Which solvable potential comes closest to a string-breaking potential for bottom–charm mesons?

In the continuum in three dimensions, H = −0.4∇² + V(r), in GeV and GeV⁻¹, for a reduced mass of 1.25, with V(r) = −0.5/r + (1 − e^(−0.2r)). With n radial nodes, bound the levels (n = 0, ℓ = 0), (n = 0, ℓ = 2), (n = 1, ℓ = 1) and (n = 2, ℓ = 0) by pointwise comparison with solvable potentials. Errors, in brackets, are relative to the binding energy below V(∞) = 1.

Bounds are rounded outwards (lower ones down, upper ones up). Errors and the gap come from the printed numbers.

Let U be V plus the centrifugal term. If U − W ≥ c everywhere, min–max puts each level above c plus W's level, and U − W ≤ c puts it below. Each c is proved in interval arithmetic, for rounded parameters. Only some of the forms tried are listed. On each side the last is the best, leaving aside any that barely improves on a simpler one. Errors are measured from the middle of the node count's interval.

For n = 0, ℓ = 0, U = −0.5/r + (1 − e^(−0.2r)), and a validated node count gives 0.1387 < E < 0.1388.
- The Coulomb form, W = 0.4[s(s − 1)/r² − b/r], has the level 0.4[−b²/(2n + 2s)²]. With s = 1 and b = 1.77: W = −0.708/r and U − W ≥ 0.3863, tightest at r ≈ 1.1. Adding 0.4[−(1.77/2)²] ≈ −0.3133 gives E ≥ 0.073 (7.6%).
- From below, the search found no gain from moving s away from 1 in the Coulomb form.
- The oscillator form, W = 0.4[s(s − 1)/r² + b²r²], has the level 0.4[b(4n + 2s + 1)]. With s = 1 and b = 0.44: W = 0.07744r² and U − W ≤ −0.226, tightest at r ≈ 1.8. Adding 0.4[0.44·3] ≈ 0.5280 gives E ≤ 0.302 (19%).
- The trigonometric Rosen–Morse form, W = 0.4[s(s − 1)α²/sin²(αr) − bα cot(αr)], has the level 0.4[−b²/(2n + 2s)² + α²(n + s)²] inside a wall at π/α. With α = 0.6, s = 1.06 and b = 1.58: W = 0.0091584/sin²(0.6r) − 0.3792 cot(0.6r) and U − W ≤ 0.2167, tightest at r ≈ 0.47 and 2.0. Adding 0.4[0.636² − (1.58/2.12)²] ≈ −0.0604 gives E ≤ 0.157 (2.1%).
- From above, the search found no gain from moving s away from 1 in the oscillator form.
The gap is 9.8%. This is how far the two best curves lie from U:
r | 0.33 | 0.75 | 1.4 | 2.4 | 3.6
probability inside r | 2% | 15% | 48% | 85% | 98%
Coulomb, below | 0.308 | 0.030 | 0.006 | 0.082 | 0.185
trigonometric Rosen–Morse, above | 0.015 | 0.007 | 0.006 | 0.003 | 0.109

For n = 0, ℓ = 2, U = −0.5/r + (1 − e^(−0.2r)) + 2.4/r², and a validated node count gives 0.67909 < E < 0.67910.
- Coulomb, with s = 3 and b = 4.66: W = 2.4/r² − 1.864/r and U − W ≥ 0.8912, tightest at r ≈ 3.8. Adding 0.4[−(4.66/6)²] ≈ −0.2413 gives E ≥ 0.649 (9.4%).
- The Pöschl–Teller form, W = 0.4[α²s(s − 1)/sinh²(αr) − α²b(b + 1) sech²(αr)], has the level 0.4[−α²(b − s − 2n)²] if b > s + 2n. With α = 0.21, s = 2.56 and b = 5.5: W = 0.070447104/sinh²(0.21r) − 0.63063 sech²(0.21r) and U − W ≥ 0.82825, tightest at r ≈ 2.5 and 5.4. Adding 0.4[−(0.21·2.94)²] ≈ −0.15247 gives E ≥ 0.6757 (1.1%).
- Pöschl–Teller, with α = 0.17, s = 3 and b = 8.09: W = 0.06936/sinh²(0.17r) − 0.850100436 sech²(0.17r) and U − W ≤ 1.0009, tightest at r ≈ 4.3 and ∞. Adding 0.4[−(0.17·5.09)²] ≈ −0.2995 gives E ≤ 0.702 (7.1%).
- Kratzer, with s = 4.49 and b = 9.85: W = 6.26804/r² − 3.94/r and U − W ≤ 1.1706, tightest at r ≈ 3.4 and 10. Adding 0.4[−(9.85/8.98)²] ≈ −0.4813 gives E ≤ 0.690 (3.4%).
- Trigonometric Rosen–Morse, with α = 0.16, s = 3.65 and b = 5.73: W = 0.0990464/sin²(0.16r) − 0.36672 cot(0.16r) and U − W ≤ 0.79201, tightest at r ≈ 2.6 and 5.4. Adding 0.4[0.584² − (5.73/7.3)²] ≈ −0.11002 gives E ≤ 0.6820 (0.91%).

For n = 1, ℓ = 1, U = −0.5/r + (1 − e^(−0.2r)) + 0.8/r², and a validated node count gives 0.7357 < E < 0.7358.
- Coulomb, with s = 2 and b = 4.65: W = 0.8/r² − 1.86/r and U − W ≥ 0.8902, tightest at r ≈ 3.8. Adding 0.4[−(4.65/6)²] ≈ −0.2403 gives E ≥ 0.649 (33%).
- Pöschl–Teller, with α = 0.22, s = 1.56 and b = 5.83: W = 0.016912896/sinh²(0.22r) − 0.770893904 sech²(0.22r) and U − W ≥ 0.823, tightest at r ≈ 1.5 and 6.4. Adding 0.4[−(0.22·2.27)²] ≈ −0.0998 gives E ≥ 0.723 (4.8%).
- Pöschl–Teller, with α = 0.16, s = 2 and b = 8.49: W = 0.02048/sinh²(0.16r) − 0.825037824 sech²(0.16r) and U − W ≤ 1.0001, tightest at r ≈ 4.7 and ∞. Adding 0.4[−(0.16·4.49)²] ≈ −0.2064 gives E ≤ 0.794 (22%).
- Kratzer, with s = 3.6 and b = 8.87: W = 3.744/r² − 3.548/r and U − W ≤ 1.143, tightest at r ≈ 2.6 and 12. Adding 0.4[−(8.87/9.2)²] ≈ −0.3718 gives E ≤ 0.772 (14%).
- Trigonometric Rosen–Morse, with α = 0.18, s = 2.55 and b = 4.56: W = 0.0512244/sin²(0.18r) − 0.32832 cot(0.18r) and U − W ≤ 0.7482, tightest at r ≈ 1.5 and 6.5. Adding 0.4[0.639² − (4.56/7.1)²] ≈ −0.0017 gives E ≤ 0.747 (4.3%).

For n = 2, ℓ = 0, U = −0.5/r + (1 − e^(−0.2r)), and a validated node count gives 0.7830 < E < 0.7831.
- Coulomb, with s = 1 and b = 4.67: W = −1.868/r and U − W ≥ 0.8923, tightest at r ≈ 3.8. Adding 0.4[−(4.67/6)²] ≈ −0.24232 gives E ≥ 0.649 (62%).
- Pöschl–Teller, with α = 0.3, s = 0.63 and b = 5.71: W = −0.0083916/sinh²(0.3r) − 1.3793076 sech²(0.3r) and U − W ≥ 0.7581, tightest at r ≈ 0.36 and 6.3. Adding 0.4[−(0.3·1.08)²] ≈ −0.0420 gives E ≥ 0.716 (31%).
- Pöschl–Teller, with α = 0.14, s = 1 and b = 9.14: W = −0.726608064 sech²(0.14r) and U − W ≤ 1.0004, tightest at r ≈ 6.0 and ∞. Adding 0.4[−(0.14·4.14)²] ≈ −0.13437 gives E ≤ 0.867 (39%).
- Kratzer, with s = 2.93 and b = 8.03: W = 2.26196/r² − 3.212/r and U − W ≤ 1.1216, tightest at r ≈ 2.1 and 14. Adding 0.4[−(8.03/9.86)²] ≈ −0.2653 gives E ≤ 0.857 (34%).
- Trigonometric Rosen–Morse, with α = 0.19, s = 1.52 and b = 3.45: W = 0.011413376/sin²(0.19r) − 0.2622 cot(0.19r) and U − W ≤ 0.7377, tightest at r ≈ 0.81 and 7.8. Adding 0.4[0.6688² − (3.45/7.04)²] ≈ 0.0829 gives E ≤ 0.821 (17%).

By these comparisons, the step from (n = 0, ℓ = 2) up to (n = 1, ℓ = 1) is between 0.041 and 0.072, which proves their order.